From DQ towards DQG, one inequality at a time: cyclopropenethione (C₃H₂S), (4e, 4o)

The model geometry is planar C2v, with these bond lengths in Å: C1–S 1.62; C1–C2, C1–C3 1.43; C2–C3 1.33; C2–H1, C3–H2 1.09. Angle: H1–C2–C1 151°. H is the Coulomb Hamiltonian of 4 electrons in the 4 natural orbitals of a ¹A₁ CASSCF/cc-pVDZ solution, with 16 inner orbitals (10 a₁, 1 b₁, 5 b₂) kept full. This finite model is defined by its integrals in double precision, and its lower bounds say nothing about the continuum.

Orbitals (C2v labels; main atomic weights):
1 (b₁): π(C–S, C–C); C1 2p 40%, S 3p 35%
2 (b₁): π(C2–C3); C2/C3 2p 62%, S 3p 37%
3 (a₂): π*(C2–C3); C2/C3 2p 100%
4 (b₁): π*(C–S, C–C); C1 2p 55%, S 3p 27%

The determinant Φ with occupations |2200⟩ lies at −512.2047 hartree. E is H's lowest singlet eigenvalue, in millihartree (mEh) from there, and −E will be called the correlation energy. Starting from the DQ lower bound, how much does each short violated inequality of type G buy?

Energy bounds are rounded outwards (lower ones down, upper ones up). The gaps and percentages that follow come from the printed numbers.

⟨H⟩ is linear in the one- and two-electron density matrices (the moments), so its minimum under conditions that every state obeys is a lower bound, here certified in interval arithmetic. The minimizing moments are called the optimum. With annihilators a, occupations n = a†a and their total N, ⟨B†B⟩ ≥ 0 for any linear combination B of monomials aa (D), a†a† (Q) or a†a (G). The moments are spin-invariant, and obey the sum rules ⟨X(N − 4)⟩ = ⟨XS_z⟩ = 0 for X = 1 or a†a.

Full CI (12 ¹A₁ functions) gives a state Ψ with the leading weights |2200⟩ 0.946, |2020⟩ 0.017, |0202⟩ 0.012, |1120⟩ 0.010, |1102⟩ 0.0073, |2002⟩ 0.0067 and occupations 1.955, 1.934, 0.058, 0.053. Ψ proves E ≤ −38.627 and is numerically exact, so a lower bound's gap to that is its own slack. DQ gives E ≥ −46.87, a gap of 21% of the correlation energy, and DQG gives E ≥ −39.962 (3.5%, in 0.03 s). Each step below finds a few monomials that expose a violation in the last optimum, imposes the condition on all their combinations (a small block of its matrix), and minimizes again. Progress is given as a share of the way from DQ to DQG. Moments are uncertified, and those of the DQ optimum include the occupations 1.945, 1.943, 0.056, 0.056.

Step 1. The optimum violates G on orbital 4 [π*(C–S, C–C)]. For B = a†₄↑a₄↓, B†B = (1−n₄↑)n₄↓ = n₄↓ − n₄↑n₄↓ has the rounded mean 0.000 in Ψ, but −0.014 in that optimum. Then E ≥ −42.64, up by 4.23, and 61% of the way.

Step 2. The optimum violates G on orbitals 1 [π(C–S, C–C)] and 2 [π(C2–C3)]. Take B₁ = a†₂↓a₁↓ and B₂ = a†₁↑a₂↑.
rounded mean of | Ψ | after step 1
B₁†B₁ = n₁↓(1−n₂↓) = n₁↓ − n₁↓n₂↓ | 0.0321 | 0.0152
B₂†B₂ = (1−n₁↑)n₂↑ = n₂↑ − n₁↑n₂↑ | 0.0214 | 0.0034
B₁†B₂ = a†₁↓a₂↓a†₁↑a₂↑ = a†₁↑a†₁↓a₂↓a₂↑ | 0.0129 | 0.0109
In the last column the cross term's size exceeds the Cauchy–Schwarz limit √(0.0152×0.0034) = 0.0072. For B = B₁ − 2B₂, ⟨B†B⟩ = 0.0152 + 4×0.0034 − 4×0.0109 = −0.0148, against 0.0661 in Ψ. Then E ≥ −42.62, up by 0.02, and 62% of the way.

Step 3. The optimum violates G on orbitals 1 [π(C–S, C–C)], 2 [π(C2–C3)] and 4 [π*(C–S, C–C)]. Take B₁ = a†₁↑a₄↓ and B₂ = a†₂↑a₂↓.
rounded mean of | Ψ | after step 2
B₁†B₁ = (1−n₁↑)n₄↓ = n₄↓ − n₁↑n₄↓ | 0.0160 | 0.0246
B₂†B₂ = (1−n₂↑)n₂↓ = n₂↓ − n₂↑n₂↓ | 0.0089 | 0.0019
B₁†B₂ = a†₄↓a₁↑a†₂↑a₂↓ = −a†₂↑a†₄↓a₂↓a₁↑ | −0.0008 | −0.0108
In the last column the cross term's size exceeds the Cauchy–Schwarz limit √(0.0246×0.0019) = 0.0068. For B = B₁ + 2B₂, ⟨B†B⟩ = 0.0246 + 4×0.0019 − 4×0.0108 = −0.0110, against 0.0484 in Ψ. Then E ≥ −42.53, up by 0.09, and 63% of the way.

Step 4. The optimum violates G on orbitals 1 [π(C–S, C–C)] and 2 [π(C2–C3)]. Take B₁ = a†₂↑a₁↓ and B₂ = a†₁↑a₂↓.
rounded mean of | Ψ | after step 3
B₁†B₁ = n₁↓(1−n₂↑) = n₁↓ − n₁↓n₂↑ | 0.0233 | 0.0158
B₂†B₂ = (1−n₁↑)n₂↓ = n₂↓ − n₁↑n₂↓ | 0.0126 | 0.0045
B₁†B₂ = a†₁↓a₂↑a†₁↑a₂↓ = −a†₁↑a†₁↓a₂↓a₂↑ | −0.0129 | −0.0108
In the last column the cross term's size exceeds the Cauchy–Schwarz limit √(0.0158×0.0045) = 0.0084. For B = B₁ + 2B₂, ⟨B†B⟩ = 0.0158 + 4×0.0045 − 4×0.0108 = −0.0094, against 0.0221 in Ψ. Then E ≥ −42.49, up by 0.04, and 63% of the way.

Step 5. The optimum violates G on orbitals 1 [π(C–S, C–C)] and 2 [π(C2–C3)]. Take B₁ = a†₂↑a₁↓, B₂ = a†₁↑a₂↓ and B₃ = a†₂↑a₂↓.
rounded mean of | Ψ | after step 4
B₁†B₁ = n₁↓(1−n₂↑) = n₁↓ − n₁↓n₂↑ | 0.0233 | 0.0171
B₂†B₂ = (1−n₁↑)n₂↓ = n₂↓ − n₁↑n₂↓ | 0.0126 | 0.0059
B₃†B₃ = (1−n₂↑)n₂↓ = n₂↓ − n₂↑n₂↓ | 0.0089 | 0.0028
B₁†B₂ = a†₁↓a₂↑a†₁↑a₂↓ = −a†₁↑a†₁↓a₂↓a₂↑ | −0.0129 | −0.0100
B₁†B₃ = (1 − n₂↑)a†₁↓a₂↓ | 0.0042 | 0.0013
B₂†B₃ = −n₂↓a†₂↑a₁↑ | 0.0042 | 0.0048
For B = B₁ + 2B₂ − 2B₃, the last column gives ⟨B†B⟩ = 0.0171 + 4×0.0059 + 4×0.0028 − 4×0.0100 − 4×0.0013 − 8×0.0048 = −0.0317, against 0.0073 in Ψ. Then E ≥ −42.31, up by 0.18, and 66% of the way.

Step 6. The optimum violates G on orbitals 2 [π(C2–C3)] and 4 [π*(C–S, C–C)]. Take B₁ = a†₂↑a₂↓ and B₂ = a†₄↑a₄↓.
rounded mean of | Ψ | after step 5
B₁†B₁ = (1−n₂↑)n₂↓ = n₂↓ − n₂↑n₂↓ | 0.0089 | 0.0029
B₂†B₂ = (1−n₄↑)n₄↓ = n₄↓ − n₄↑n₄↓ | 0.0002 | 0.0000
B₁†B₂ = a†₂↓a₂↑a†₄↑a₄↓ = a†₂↓a†₄↑a₄↓a₂↑ | −0.0001 | 0.0052
In the last column B₂ has a mean square of about zero, which by Cauchy–Schwarz leaves no room for such a cross term. For B = B₁ − B₂, ⟨B†B⟩ = 0.0029 + 0.0000 − 2×0.0052 = −0.0075, against 0.0093 in Ψ. Then E ≥ −42.04, up by 0.27, and 70% of the way.

Step 7. The optimum violates G on orbitals 1 [π(C–S, C–C)] and 2 [π(C2–C3)]. Take B₁ = a†₂↑a₁↓, B₂ = a†₁↑a₂↓ and B₃ = a†₁↑a₁↓.
rounded mean of | Ψ | after step 6
B₁†B₁ = n₁↓(1−n₂↑) = n₁↓ − n₁↓n₂↑ | 0.0233 | 0.0130
B₂†B₂ = (1−n₁↑)n₂↓ = n₂↓ − n₁↑n₂↓ | 0.0126 | 0.0058
B₃†B₃ = (1−n₁↑)n₁↓ = n₁↓ − n₁↑n₁↓ | 0.0088 | 0.0021
B₁†B₂ = a†₁↓a₂↑a†₁↑a₂↓ = −a†₁↑a†₁↓a₂↓a₂↑ | −0.0129 | −0.0071
B₁†B₃ = −n₁↓a†₁↑a₂↑ | −0.0043 | 0.0052
B₂†B₃ = (1 − n₁↑)a†₂↓a₁↓ | −0.0043 | 0.0019
For B = B₁ + B₂ − B₃, the last column gives ⟨B†B⟩ = 0.0130 + 0.0058 + 0.0021 − 2×0.0071 − 2×0.0052 − 2×0.0019 = −0.0075, against 0.0361 in Ψ. Then E ≥ −41.98, up by 0.06, and 71% of the way.

Step 8. The optimum violates G on orbitals 1 [π(C–S, C–C)], 2 [π(C2–C3)] and 4 [π*(C–S, C–C)]. Take B₁ = a†₄↑a₁↓, B₂ = a†₁↑a₄↓ and B₃ = a†₂↑a₂↓.
rounded mean of | Ψ | after step 7
B₁†B₁ = n₁↓(1−n₄↑) = n₁↓ − n₁↓n₄↑ | 0.9673 | 0.9660
B₂†B₂ = (1−n₁↑)n₄↓ = n₄↓ − n₁↑n₄↓ | 0.0160 | 0.0261
B₃†B₃ = (1−n₂↑)n₂↓ = n₂↓ − n₂↑n₂↓ | 0.0089 | 0.0033
B₁†B₂ = a†₁↓a₄↑a†₁↑a₄↓ = −a†₁↑a†₁↓a₄↓a₄↑ | 0.1077 | 0.1343
B₁†B₃ = a†₁↓a₄↑a†₂↑a₂↓ = −a†₁↓a†₂↑a₄↑a₂↓ | −0.0008 | −0.0079
B₂†B₃ = a†₄↓a₁↑a†₂↑a₂↓ = −a†₂↑a†₄↓a₂↓a₁↑ | −0.0008 | −0.0079
For B = B₁ − 6B₂ − 8B₃, the last column gives ⟨B†B⟩ = 0.9660 + 36×0.0261 + 64×0.0033 − 12×0.1343 + 16×0.0079 − 96×0.0079 = −0.1268, against 0.7565 in Ψ. Then E ≥ −41.93, up by 0.05, and 72% of the way.

Step 9. The optimum violates G on orbitals 2 [π(C2–C3)] and 4 [π*(C–S, C–C)]. Take B₁ = a†₄↑a₂↓ and B₂ = a†₄↑a₄↓.
rounded mean of | Ψ | after step 8
B₁†B₁ = n₂↓(1−n₄↑) = n₂↓ − n₂↓n₄↑ | 0.9518 | 0.9595
B₂†B₂ = (1−n₄↑)n₄↓ = n₄↓ − n₄↑n₄↓ | 0.0002 | 0.0002
B₁†B₂ = (1 − n₄↑)a†₂↓a₄↓ | 0.0003 | −0.0341
In the last column the cross term's size exceeds the Cauchy–Schwarz limit √(0.9595×0.0002) = 0.0139. For B = B₁ + 18B₂, ⟨B†B⟩ = 0.9595 + 324×0.0002 − 36×0.0341 = −0.2033, against 1.0274 in Ψ. Then E ≥ −41.86, up by 0.07, and 73% of the way.

Step 10. The optimum violates G on orbitals 1 [π(C–S, C–C)], 2 [π(C2–C3)] and 4 [π*(C–S, C–C)]. Take B₁ = a†₂↑a₁↓, B₂ = a†₁↑a₂↓ and B₃ = a†₄↑a₄↓.
rounded mean of | Ψ | after step 9
B₁†B₁ = n₁↓(1−n₂↑) = n₁↓ − n₁↓n₂↑ | 0.0233 | 0.0145
B₂†B₂ = (1−n₁↑)n₂↓ = n₂↓ − n₁↑n₂↓ | 0.0126 | 0.0064
B₃†B₃ = (1−n₄↑)n₄↓ = n₄↓ − n₄↑n₄↓ | 0.0002 | 0.0004
B₁†B₂ = a†₁↓a₂↑a†₁↑a₂↓ = −a†₁↑a†₁↓a₂↓a₂↑ | −0.0129 | −0.0077
B₁†B₃ = a†₁↓a₂↑a†₄↑a₄↓ = a†₁↓a†₄↑a₄↓a₂↑ | 0.0001 | −0.0021
B₂†B₃ = a†₂↓a₁↑a†₄↑a₄↓ = a†₂↓a†₄↑a₄↓a₁↑ | 0.0001 | −0.0021
For B = B₁ + B₂ + 2B₃, the last column gives ⟨B†B⟩ = 0.0145 + 0.0064 + 4×0.0004 − 2×0.0077 − 4×0.0021 − 4×0.0021 = −0.0097, against 0.0117 in Ψ. Then E ≥ −41.77, up by 0.09, and 74% of the way.

Some later steps, taken in the same way:
step | type | the block's lowest eigenvalue | E ≥ | of the way | gap over −E
14 | G | −0.000013 | −41.70 | 75% | 8.0%

At step 10, withdrawing the block of step 1, 2, 3, 4, 5, 6, 7, 8, 9 or 10 would cost under 0.01, under 0.01, under 0.01, under 0.01, 0.15, under 0.01, under 0.01, 0.17, 0.06 or 0.09 mEh. After step 14 the search finds nothing more to add. After step 14, the whole matrix still has an eigenvalue of −0.013 in G.